An entropy bound for a polygonal well

(a) A particle in the plane has H = −∇² + N (ħ²/2m = 1), where N = max[|−2x − y|, |2x − 3y|]. Enclose its lowest energy E₀.
(b) As in (a), with N = max[|−6x|, |2x − 3y|].

Bounds are rounded outwards (lower ones down, upper ones up). Percentage gaps come from the rounded numbers as printed.

(a) Cut the polygon N ≤ 1 into triangles from the origin, which come in opposite pairs. Half of the polygon's sides are
  −2x − y = 1 from (−1/2, 0) to (−1/4, −1/2): area 1/8, |∇N|² = 5
  2x − 3y = 1 from (−1/4, −1/2) to (1/2, 0): area 1/8, |∇N|² = 13
So its area is A = 2(1/8 + 1/8) = 1/2, and |∇N|² has the mean μ = 2(5/8 + 13/8)/(1/2) = 9.

The logarithmic Sobolev inequality and Gibbs's principle give βE₀ ≥ 2 + ln(πβ/Z) for every β > 0, where Z = ∫exp(−βN) = 2A/β². The best β makes the right side 3. The logarithmic Sobolev bound is E₀ ≥ 3(π/(2eA))^(1/3) = 3(π/e)^(1/3) > 3.14.

The state exp(−aN²/2) has the energy μa + √(π/(4a)). The best width of the trial state gives E₀ ≤ 3(πμ/16)^(1/3) = 3(9π/16)^(1/3) < 3.63.

So 3.14 ≤ E₀ ≤ 3.63, a gap of 13% of the upper bound. A grid gives about 3.30 (uncertified).

(b) Half of the polygon's sides are
  −6x = 1 from (−1/6, 2/9) to (−1/6, −4/9): area 1/18, |∇N|² = 36
  2x − 3y = 1 from (−1/6, −4/9) to (1/6, −2/9): area 1/18, |∇N|² = 13
So its area is A = 2(1/18 + 1/18) = 2/9, and |∇N|² has the mean μ = 2(2 + 13/18)/(2/9) = 49/2.

The logarithmic Sobolev bound is E₀ ≥ 3(π/(2eA))^(1/3) = 3(9π/(4e))^(1/3) > 4.12.

The best width of the trial state gives E₀ ≤ 3(πμ/16)^(1/3) = 3(49π/32)^(1/3) < 5.07.

So 4.12 ≤ E₀ ≤ 5.07, a gap of 19% of the upper bound. A grid gives about 4.44 (uncertified).